Quenched free energy of a disordered Ising chain in a field

Ising spins ± sit on an infinite chain. A step adds a spin, with weight x if it equals the last one, times u if it is + or v if it is −. Steps are independently of type A with (u, v) = (1, 2) or B with (u, v) = (2, 1), with probabilities 2/3 and 1/3, and x = 3 throughout. Bound γ = lim ⟨ln Z⟩/N = −βf per step.

Bounds are rounded outwards (lower ones down, upper ones up), as are the least and greatest ratios below. Gaps come from the printed numbers.

The state is the last spin, + or −. From the old state (row) to the new (column), the transfer matrices are A = [3 2; 1 6] and B = [6 1; 2 3].

By Jensen, averaging Z itself bounds γ from above: (2/3)A + (1/3)B = [12 5; 4 15]/3 has the characteristic polynomial 9λ² − 81λ + 160 and top eigenvalue (27 + √89)/6 ≈ 6.0723, so γ ≤ 1.8038. Multiplying each type's matrix by some c > 0 only adds ⟨ln c⟩ to γ, but can improve this annealed bound (Morita). Annealing shifts the types' frequencies to 0.698 and 0.302, and c = (7, 8) counters that. It gives [30 12; 10 36], with eigenvalue 33 + √129 ≈ 44.3578, and subtracting (2/3) ln 7 + (1/3) ln 8 leaves γ ≤ 1.8019. Such weights on runs of 2, 3 and 4 steps give 1.80072, 1.800509 and 1.800468. From below, ln Z is convex in the entries' logarithms, so each entry may be replaced by its geometric mean: [3.7798 1.5874; 1.2599 4.7622] has eigenvalue 5.7681, and γ ≥ 1.7523.

End the product of matrices with the column e = (2, 3), which doesn't change γ. A step M after the k steps W multiplies Z by a weighted mean of the ratios of WMe's components to We's, whatever came earlier. So the mean logarithms of the least and greatest ratio bound γ.
k = 0: Ae = (12, 20): 6 to 20/3; Be = (15, 13): 13/3 to 15/2. So (2/3) ln 6 + (1/3) ln(13/3) ≤ γ ≤ (2/3) ln(20/3) + (1/3) ln(15/2), or 1.683 ≤ γ ≤ 1.937.
k = 1: AAe = (76, 132): 19/3 to 33/5; ABe = (71, 93): 93/20 to 71/12; BAe = (92, 84): 92/15 to 84/13; BBe = (103, 69): 69/13 to 103/15. So (4/9) ln(19/3) + (2/9) ln(93/20) + (2/9) ln(92/15) + (1/9) ln(69/13) ≤ γ ≤ (4/9) ln(33/5) + (2/9) ln(71/12) + (2/9) ln(84/13) + (1/9) ln(103/15), or 1.750 ≤ γ ≤ 1.863.
k = 2: AAAe = (492, 868): 123/19 to 217/33; AABe = (399, 629): 629/132 to 21/4; ABAe = (444, 596): 444/71 to 596/93; ABBe = (447, 517): 517/93 to 447/71; BAAe = (588, 548): 147/23 to 137/21; BABe = (519, 421): 421/84 to 519/92; BBAe = (636, 436): 636/103 to 436/69; BBBe = (687, 413): 413/69 to 687/103. So 1.778 ≤ γ ≤ 1.829.
k = 3: AAAAe = (3212, 5700): 803/123 to 6.567; AAABe = (2455, 4173): 4.807 to 4.990; AABAe = (2524, 4020): 6.325 to 6.392; AABBe = (2375, 3549): 5.642 to 125/21; ABAAe = (2860, 3876): 715/111 to 969/149; ABABe = (2399, 3045): 5.109 to 5.404; ABBAe = (2780, 3252): 6.219 to 6.291; ABBBe = (2887, 3165): 6.121 to 6.459; BAAAe = (3820, 3588): 955/147 to 897/137; BAABe = (3023, 2685): 4.899 to 5.142; BABAe = (3260, 2676): 6.281 to 6.357; BABBe = (3199, 2445): 5.807 to 6.164; BBAAe = (4076, 2820): 6.408 to 705/109; BBABe = (3535, 2301): 5.277 to 5.559; BBBAe = (4252, 2580): 6.189 to 6.247; BBBBe = (4535, 2613): 6.326 to 6.602. The unrounded ratios give 1.790 ≤ γ ≤ 1.813.

Gaps are relative to the plain annealed bound's excess over the last row's midpoint, 0.0033.
k | sequences | γ ≥ | γ ≤ | gap | time
3 | 16 | 1.790 | 1.813 | 697% | <0.01 s
4 | 32 | 1.7962 | 1.8059 | 294% | <0.01 s
5 | 64 | 1.7985 | 1.8029 | 133% | <0.01 s
6 | 128 | 1.7996 | 1.8016 | 61% | <0.01 s
7 | 256 | 1.80009 | 1.80093 | 25% | <0.01 s
8 | 512 | 1.80029 | 1.80067 | 12% | <0.01 s
10 | 2,048 | 1.800426 | 1.800498 | 2.2% | 0.01 s
12 | 8,192 | 1.800451 | 1.800466 | 0.45% | 0.05 s
14 | 32,768 | 1.8004562 | 1.8004590 | 0.085% | 0.2 s
16 | 131,072 | 1.80045717 | 1.80045770 | 0.016% | 0.8 s

The periodic chain ABA = [75 98; 73 150] grows at 1.7744 per step, below γ. Long pure stretches, with eigenvalues (9 + √17)/2 and (9 + √17)/2, give 1.8812, above γ.